The equation of state of the extended Hubbard model on a chain with triangles, four-rings and four sites per cell

Spin-½ electrons move on an infinite one-dimensional lattice with sites A, B, C and D in each cell. Each cell's bonds, with the far end's cell offset in brackets, are of five types:
  α: A–B
  β: A–C, A–C(1)
  γ: B–D, B–D(1)
  δ: C–D
  ζ: B–B(1)
Coordination numbers are 3 for A, C and D, and 5 for B.

  H = Σ_bonds [−t T_ij + V n_i n_j] + Σ_sites U d_i,

with T_ij = Σ_σ (c†_iσ c_jσ + h.c.), n_i = n_i↑ + n_i↓ and d_i = n_i↑ n_i↓. Here t = 1, V = 1.5 and U = 10. Let e(n) be the ground-state energy per site at n electrons per site. What do bounds on it prove about the chemical potential, the charge gap at n = 1/2 and phase separation?

Bounds are rounded outwards (lower ones down, upper ones up), and the lines' intercepts down. Percentages come from the printed numbers.

Lower bounds come from Anderson's argument. In a symmetry-averaged state equivalent terms have equal means, so one cell of H − μ Σ n_i has the same mean as any cluster operator h with the same total coefficient for each type of term. That mean is at least the lowest level of h over all particle numbers, or the sum of these if several clusters share h. The coefficients are optimized on the sites A0 B0 C0 D0 (I) and B0 B1 C1 D1 (II), and then on B0 A1 B1 C1 D1 B2 C2 D2, there with T_ij and S_i·S_j allowed on further pairs (S_i the spin at i), in 6 s a point. Sites are named by position, so B1 is site B of cell 1. Upper bounds are from matrix-product states of bond dimension up to 56. The gap between the two is given relative to the energy that the upper bound gains over uncorrelated sites, filled at random so as to minimize just the on-site terms.

At n = 1/2, with sites numbered from 1 as listed, the coefficients on four sites, at μ = 1.28, round to
  h on I = −T_12 − 2 T_13 − 1.51 T_24 − 0.61 T_34 + 10 d_1 + 1.71 d_2 + 10.07 d_3 + 2.93 d_4 + 1.5 n_1 n_2 + 3 n_1 n_3 − 3.57 n_2 n_4 + 0.73 n_3 n_4 − 1.28 n_1 + 1.91 n_2 − 1.1 n_3 + 1.89 n_4.
  h on II = −0.49(T_14 + T_24)/2 − 0.39 T_34 − T_12 + 8.29(d_1 + d_2)/2 − 0.07 d_3 + 7.07 d_4 + 6.57(n_1 n_4 + n_2 n_4)/2 + 0.77 n_3 n_4 + 1.5 n_1 n_2 − 3.19(n_1 + n_2)/2 − 0.18 n_3 − 3.17 n_4.
With 0, 1, 2, … electrons the lowest levels are about 0.00, −3.374, −3.379, −3.380, −2.90, −3.392, 1.10, 14.97, 34.19 on I; 0.00, −3.372, −3.370, −3.374, −3.376, 0.79, 7.39, 18.97, 37.57 on II. The proved minima give e ≥ [−3.3924 − 3.3756 + 1.28 × 2]/4 = −1.052. A separate certificate, not shown, has less rounded coefficients, and its own minima over all particle numbers give −1.048.

The table's other lower bounds, including all those on 8 sites, come from separate certificates that are not shown. Unless stated otherwise, what follows uses the better lower bound in each row. Each certificate holds at every density, as a line of slope μ below e(n).
n | lower bound, 4 sites | lower bound, 8 sites | upper bound | uncorrelated sites | gap | the better bound's line
1/8 | −0.473 | −0.453 | −0.413 | 0.041 | 8.8% | −0.13 − 2.588n
1/4 | −0.891 | −0.749 | −0.644 | 0.164 | 13% | −0.423 − 1.307n
1/2 | −1.048 | −0.625 | −0.517 | 0.656 | 9.2% | −1.458 + 1.666n
3/4 | −0.208 | 0.269 | 0.426 | 1.477 | 15% | −3.559 + 5.104n
1 | 1.710 | 2.090 | 2.191 | 2.625 | 23% | −8.804 + 10.894n
5/4 | 5.026 | 5.401 | 5.533 | 6.602 | 12% | −12.768 + 14.535n
3/2 | 9.078 | 9.396 | 9.467 | 10.906 | 4.9% | −17.694 + 18.06n
13/8 | 11.617 | 11.805 | 11.858 | 13.182 | 4.0% | −20.814 + 20.073n
7/4 | 14.265 | 14.369 | 14.394 | 15.539 | 2.2% | −22.572 + 21.109n
Exactly, e(0) = 0 and e(2) = 20.5.

Since e is convex, its slopes on either side of n lie between those of any chords to a lower and a higher density. The best chords give:
  n = 1/8: μ ≥ (−0.453 − 0)/0.125 ≥ −3.63 and μ ≤ (−0.644 + 0.453)/0.125 ≤ −1.52
  n = 1/4: μ ≥ (−0.749 + 0.413)/0.125 ≥ −2.69 and μ ≤ (−0.517 + 0.749)/0.25 ≤ 0.93
  n = 1/2: μ ≥ (−0.625 + 0.644)/0.25 ≥ 0.07 and μ ≤ (0.426 + 0.625)/0.25 ≤ 4.21
  n = 3/4: μ ≥ (0.269 + 0.517)/0.25 ≥ 3.14 and μ ≤ (2.191 − 0.269)/0.25 ≤ 7.69
  n = 1: μ ≥ (2.090 − 0.426)/0.25 ≥ 6.65 and μ ≤ (5.533 − 2.090)/0.25 ≤ 13.78
  n = 5/4: μ ≥ (5.401 − 2.191)/0.25 ≥ 12.84 and μ ≤ (9.467 − 5.401)/0.25 ≤ 16.27
  n = 3/2: μ ≥ (9.396 − 5.533)/0.25 ≥ 15.45 and μ ≤ (11.858 − 9.396)/0.125 ≤ 19.70
  n = 13/8: μ ≥ (11.805 − 9.467)/0.125 ≥ 18.70 and μ ≤ (14.394 − 11.805)/0.125 ≤ 20.72
  n = 7/4: μ ≥ (14.369 − 11.858)/0.125 ≥ 20.08 and μ ≤ (20.5 − 14.369)/0.25 ≤ 24.53
The charge gap at n = 1/2, the jump of the slope, is at most 4.21 − 0.07 = 4.14. Chords cannot show that it is positive.

If two densities coexist, e is linear between them. That rules out these pairs, and any that enclose them:
  0 and 1/4: mixed with weights 1/2 and 1/2, they have energy at least −0.375, but e(1/8) ≤ −0.413;
  1/8 and 1/2: mixed with weights 2/3 and 1/3, they have energy at least −0.511, but e(1/4) ≤ −0.644;
  1/4 and 3/4: mixed with weights 1/2 and 1/2, they have energy at least −0.240, but e(1/2) ≤ −0.517;
  1/2 and 1: mixed with weights 1/2 and 1/2, they have energy at least 0.732, but e(3/4) ≤ 0.426;
  3/4 and 5/4: mixed with weights 1/2 and 1/2, they have energy at least 2.835, but e(1) ≤ 2.191;
  1 and 3/2: mixed with weights 1/2 and 1/2, they have energy at least 5.743, but e(5/4) ≤ 5.533;
  5/4 and 13/8: mixed with weights 1/3 and 2/3, they have energy at least 9.670, but e(3/2) ≤ 9.467;
  3/2 and 7/4: mixed with weights 1/2 and 1/2, they have energy at least 11.882, but e(13/8) ≤ 11.858;
  13/8 and 2: mixed with weights 2/3 and 1/3, they have energy at least 14.703, but e(7/4) ≤ 14.394.

At a given μ the density minimizes e − μn. A line a + sn and a trial value Φ of e − μn then require a + (s − μ)n ≤ Φ.
  At μ = 2 the state with n = 1/2 reaches −1.517, so n ≥ (−1.517 + 0.423)/(−1.307 − 2) ≥ 0.33 and n ≤ (−1.517 + 3.559)/(5.104 − 2) ≤ 0.66.
  At μ = 7 the state with n = 3/4 reaches −4.824, so n ≥ (−4.824 + 3.559)/(5.104 − 7) ≥ 0.66 and n ≤ (−4.824 + 8.804)/(10.894 − 7) ≤ 1.03.
  At μ = 11.5 the state with n = 1 reaches −9.309, so n ≥ (−9.309 + 3.559)/(5.104 − 11.5) ≥ 0.89 and n ≤ (−9.309 + 12.768)/(14.535 − 11.5) ≤ 1.14.
  At μ = 16.5 the state with n = 3/2 reaches −15.283, so n ≥ (−15.283 + 12.768)/(14.535 − 16.5) ≥ 1.27 and n ≤ (−15.283 + 17.694)/(18.06 − 16.5) ≤ 1.55.